Cutting the olympicenyl anion into fragments: lower bounds in the Hubbard model

The neutral parent is C₁₉H₁₁, with the SMILES [CH]1C=Cc2ccc3ccc4cccc5cc1c2c3c45. Its 19 carbons, numbered in that order, have one π orbital each, and the 23 bonds are 1–2–…–19, 1–16, 4–17, 7–18, 10–19 and 14–19. The Hamiltonian is H = −t Σ hᵢⱼ + U Σ nᵢ↑nᵢ↓, where hᵢⱼ = Σσ (c†ᵢσ cⱼσ + h.c.) hops along a bond. Here t = 1 and U = 2, so energies are in units of t.

We bound E₀, the lowest energy of this finite lattice model with 20 π electrons, using interacting pieces of at most six atoms.

Bounds are rounded outwards (lower ones down, upper ones up), unless marked “about”. Gaps and percentages come from the printed numbers.

From above, the best determinant found gives −16.140 and a matrix-product state of bond dimension 200 gives E₀ ≤ −17.237, with a hopping energy of −25.5. For a lower bound, put xᵢ = nᵢ − 1 and qᵢ = xᵢ²/2. Since Σxᵢ = 1, the on-site terms equal 2Σqᵢ + 1, and any multiple μ(Σxᵢ − 1) can be subtracted. If H is cut into pieces, E₀ is at least the sum of their lowest eigenvalues, each taken over all electron numbers N and spins S (Anderson's bound).

Start with the stars (an atom and its neighbours). Each term is shared equally among those of the 19 pieces that contain it. Here μ = 0.6, which leaves a constant of 1.6. Like pieces share a row.

piece | how many | N, S | energy ≥
−0.5(h₁₂ + h₂₃) + (2/3)(q₁ + q₂ + q₃) − 0.2(x₁ + x₂ + x₃) | 2 | 4, 0 | −1.079
−0.5(h₁₂ + h₁,₁₆) + (2/3)(q₁ + q₂) + 0.5q₁₆ − 0.2(x₁ + x₂) − 0.15x₁₆ | 8 | 4, 0 | −1.100
−0.5(h₁,₁₆ + h₁₅,₁₆ + h₁₆,₁₇) + (2/3)(q₁ + q₁₅) + 0.5(q₁₆ + q₁₇) − 0.2(x₁ + x₁₅) − 0.15(x₁₆ + x₁₇) | 5 | 4, 1 | −1.389
−0.5(h₄,₁₇ + h₁₆,₁₇ + h₁₇,₁₈) + 0.5(q₄ + q₁₆ + q₁₇ + q₁₈) − 0.15(x₄ + x₁₆ + x₁₇ + x₁₈) | 3 | 4, 1 | −1.425
−0.5(h₁₄,₁₅ + h₁₅,₁₆) + 0.5(q₁₄ + q₁₆) + (2/3)q₁₅ − 0.15(x₁₄ + x₁₆) − 0.2x₁₅ | 1 | 4, 0 | −1.123

So E₀ ≥ 1.6 − 2×1.079 − 8×1.100 − 5×1.389 − 3×1.425 − 1.123 = −21.701. The pieces' ground states disagree: ⟨h₁₄,₁₅⟩ is 1.11 in {13, 14, 15, 19} but 1.38 in {14, 15, 16} (the symmetry-averaged trial state has 1.10), and ⟨q₅⟩ is 0.105 in {3, 4, 5, 17} but 0.263 in {5, 6, 7} (the trial state has 0.180). Moving a little of a term to the piece where it contributes the higher energy raises the sum.

The next table tunes the shares, then adds a free-electron piece that spans the whole graph (its minimum is −Σ|one-electron levels|), and then lets overlapping pieces trade terms Sᵢ·Sⱼ, xᵢxⱼ and longer hops that cancel in the sum. Each entry has its own tuned μ.

pieces | how many | atoms in each | equal | tuned | free piece | trades | gap/hopping energy | seconds
bonds | 23 | 2 | −34.58 | −34.40 | −22.80 | −22.80 | 22% | 1.4
stars | 19 | 3–4 | −21.50 | −20.00 | −19.81 | −19.51 | 8.9% | 2.8
connected triples | 35 | 3 | −24.23 | −23.32 | −20.80 | −20.48 | 13% | 3.4
hexagons | 5 | 6 | −20.78 | −20.73 | −19.49 | −19.15 | 7.5% | 8.4
connected sets of four | 62 | 4 | −24.46 | −19.71 | −19.55 | −18.91 | 6.6% | 23
bonds with all their neighbours | 23 | 4–6 | −21.60 | −19.48 | −19.33 | −18.29 | 4.1% | 35

For the bonds with all their neighbours, the three steps remove 49%, 3% and 24% of the equal shares' gap. The connected sets of four end above the hexagons, although the latter have up to six atoms. Without the free piece, the tuned bonds do worse than simply dropping U, which gives about −26.70.

Here is a whole certificate on the hexagons, with the shares from the column “free piece” rounded. Here μ = 0.7, which leaves a constant of 1.7. Copies are images under the twofold symmetry of H. A piece's slack is its mean in the symmetry-averaged trial state less its bound.

piece | copies | N, S | energy ≥ | slack
−(h₁₂ + h₂₃) − 0.6h₁,₁₆ − 0.5h₃₄ − 0.2(h₄,₁₇ + h₁₆,₁₇) + 2(q₁ + q₂ + q₃) + 1.2(q₄ + q₁₆) + 0.8q₁₇ − 0.7(x₁ + x₂ + x₃) − 0.3(x₄ + x₁₆) − 0.2x₁₇ | 2 | 7, 1/2 | −2.865 | 0.305
−0.5(h₄₅ + h₆₇) − 0.2(h₄,₁₇ + h₇,₁₈ + h₁₇,₁₈) − 0.8h₅₆ + 0.8q₄ + 2(q₅ + q₆) + q₇ + 0.6(q₁₇ + q₁₈) − 0.3(x₄ + x₇) − 0.6(x₅ + x₆) − 0.2(x₁₇ + x₁₈) | 2 | 6, 0 | −1.852 | 0.355
−0.4(h₁₄,₁₅ + h₁₅,₁₆) − 0.2(h₁₄,₁₉ + h₁₆,₁₇ + h₁₇,₁₈ + h₁₈,₁₉) + 0.8(q₁₄ + q₁₆ + q₁₈) + 2q₁₅ + 0.6(q₁₇ + q₁₉) − 0.3(x₁₄ + x₁₆) − 0.7x₁₅ − 0.2(x₁₇ + x₁₈ + x₁₉) | 1 | 7, 1/2 | −1.130 | 0.414
−0.4(h₁,₁₆ + h₁₃,₁₄) − 0.5(h₃₄ + h₄₅ + h₆₇ + h₇₈ + h₉,₁₀ + h₁₀,₁₁) − 0.6(h₄,₁₇ + h₇,₁₈ + h₁₀,₁₉ + h₁₄,₁₅ + h₁₄,₁₉ + h₁₅,₁₆ + h₁₆,₁₇ + h₁₇,₁₈ + h₁₈,₁₉) − 0.2(h₅₆ + h₈₉) − 0.1(x₄ + x₅ + x₆ + x₇ + x₈ + x₉ + x₁₀ + x₁₄ + x₁₆ + x₁₇ + x₁₈ + x₁₉) | 1 | free | −10.740 | 0.633

So E₀ ≥ 1.7 − 2×2.865 − 2×1.852 − 1.130 − 10.740 = −19.604. The slacks of all copies add up to 2.367, which is this certificate's gap, and 30% of that lies in the piece on {4, 5, 6, 7, 17, 18} and its image. The best entry in the table of all the cuts gives −18.29 ≤ E₀ ≤ −17.237.